Certifying the spin gap of the cyclopentadienyl anion in the Pariser–Parr–Pople model

The neutral parent is C₅H₅, with the SMILES [CH]1C=CC=C1. Its five carbons, numbered in that order, have one π orbital each, and the five bonds are 1–2–3–4–5 and 1–5. The Hamiltonian is H = −t Σ hᵢⱼ + U Σ nᵢ↑nᵢ↓ + Σ Vᵢⱼ(nᵢ − 1)(nⱼ − 1), where hᵢⱼ = Σσ (c†ᵢσ cⱼσ + h.c.) hops along a bond. Here t = 2.4 eV and U = 11.13 eV. The geometry is idealized as flat, with bonds of 1.4 Å and regular rings. The last sum has each pair of atoms once. At r Å apart, Vᵢⱼ is the Mataga–Nishimoto form U/(1 + Ur/14.4) rounded to 0.01 eV, which at the shortest distances gives 5.35 eV at 1.40 Å and 4.05 eV at 2.265 Å.

For six π electrons in this finite lattice model, E(S) is the lowest energy with total spin S. Which spin lies lowest, and by how much?

Bounds are rounded outwards (lower ones down, upper ones up, after a tiny safety margin that can shift even round values). Gaps and percentages come from the rounded numbers.

The Hückel levels are −4.800, −1.483 (twice) and 3.883 (twice) eV, so six free electrons close a shell below a gap of 5.366 eV.

S | multiplets | free electrons | E(S) ≤ (numerical eigenvector)
0 | 50 | −15.53 | −0.820
1 | 45 | −10.17 | 3.429
2 | 5 | −4.80 | 6.331

The trial states suggest Δ = E(1) − E(0) ≈ 4.249 eV, but a positive lower bound on Δ needs a lower bound on E(1) above −0.820 eV. We minimize ⟨H⟩ over moments for which ⟨A†B⟩ is a positive semidefinite matrix, and verify the dual solution in interval arithmetic. The sector enters as ⟨A†Z⟩ = 0 for Z = Σnᵢ − 6 and the total Sᶻ − S and S⁺, which annihilate a multiplet's top state. Operators that lead to an impossible sector are set to annihilate the state. Moments are averaged over the 10 permutations of the atoms that preserve H. Rung 0 draws A and B from 1, cᵢσ, nᵢ, nᵢ↑nᵢ↓, cᵢ↑cᵢ↓ and the spins Sᵢ, and each later rung adds a family, all together with adjoints, spin-rotated images and i ↔ j.

rung | added | moments | seconds | E(0) ≥ | E(1) ≥ | Δ ≥ | Δ ≤
0 | – | 14 and 23 | 0.2 | −4.985 | 0.382 | 1.202 | 8.414
1 | nᵢ↓cᵢ↑ on the 5 atoms | 18 and 31 | 0.2 | −1.977 | 1.039 | 1.859 | 5.406
2 | c†c and cc on all 10 pairs (the D, Q and G conditions) | 40 and 81 | 0.5 | −0.893 | 3.229 | 4.049 | 4.322
3 | Sᶻᵢcⱼ↑ + S⁻ᵢcⱼ↓ on the 5 bonds | 48 and 97 | 0.5 | −0.893 | 3.229 | 4.049 | 4.322
4 | nᵢcⱼ↑ on the 5 bonds | 61 and 124 | 0.7 | −0.880 | 3.234 | 4.054 | 4.309
5 | c†ⱼ↓cᵢ↑cᵢ↓ on the 5 bonds | 78 and 158 | 0.9 | −0.837 | 3.255 | 4.075 | 4.266
6 | Sᶻᵢcₖ↑ + S⁻ᵢcₖ↓ on the 5 pairs i, k two bonds apart | 91 and 194 | 1.3 | −0.832 | 3.266 | 4.086 | 4.261
7 | the spin-½ parts of c†cc, one factor per atom, on the 5 connected triples | 126 and 289 | 4.1 | −0.822 | 3.379 | 4.199 | 4.251

Rung 0 is the first to prove Δ > 0, and the last bracket is 1.2% as wide as the expected gap. For the other spins, a certified diagonalization gives E(2) ≥ 6.329 eV. So the ground state is a singlet, and these bounds put every other spin at least 4.199 eV higher. Here the sectors are small enough for verified Cholesky factorizations of H − E. With the numerical eigenvectors they give −0.8206 ≤ E(0) ≤ −0.8205 eV and 3.4286 ≤ E(1) ≤ 3.4287 eV, so 4.2491 ≤ Δ ≤ 4.2493 eV. The differences of each rung's two lower bounds, 3.016, 4.122, 4.122, 4.114, 4.092, 4.098 and 4.201 eV from rung 1 on, are only estimates. At rung 7, a rotation-invariant mixture with only ⟨S²⟩ ≥ 2 has 126 moments and gives E(1) ≥ 1.540 eV, a loss of 1.839 eV. Keeping Sᶻ = 1 but dropping the condition on S⁺ gives 3.378 eV, a loss of 0.001 eV.

Some uncertified moments at rung 7, beside the symmetry-averaged trial states', are:

moment | S = 0, optimum | S = 0, trial | S = 1, optimum | S = 1, trial
⟨Sᶻ₁⟩ | 0.000 | 0.000 | 0.200 | 0.200
⟨h₁₂⟩ | 1.223 | 1.223 | 0.773 | 0.779
electrons per orbital at −4.800 | 1.965 | 1.965 | 1.905 | 1.887
electrons per orbital at −1.483 | 1.948 | 1.949 | 1.495 | 1.515
electrons per orbital at 3.883 | 0.069 | 0.069 | 0.553 | 0.542

For the plain Hubbard model on the same graph, in units of t, the first rungs give these lower bounds on Δ.

model | E(0) ≤ | E(1) ≤ | difference | rung 1 | rung 2 | rung 3 | rung 4 | rung 5 | rung 6 | rung 7
Hubbard, U = 1t | −4.743 | −2.710 | 2.033 | 1.665 | 2.030 | 2.030 | 2.030 | 2.030 | 2.030 | 2.032
Hubbard, U = 2t | −3.148 | −1.319 | 1.829 | 1.178 | 1.820 | 1.820 | 1.820 | 1.820 | 1.820 | 1.824
Hubbard, U = 4t | −0.286 | 1.183 | 1.469 | 0.486 | 1.435 | 1.435 | 1.435 | 1.435 | 1.435 | 1.446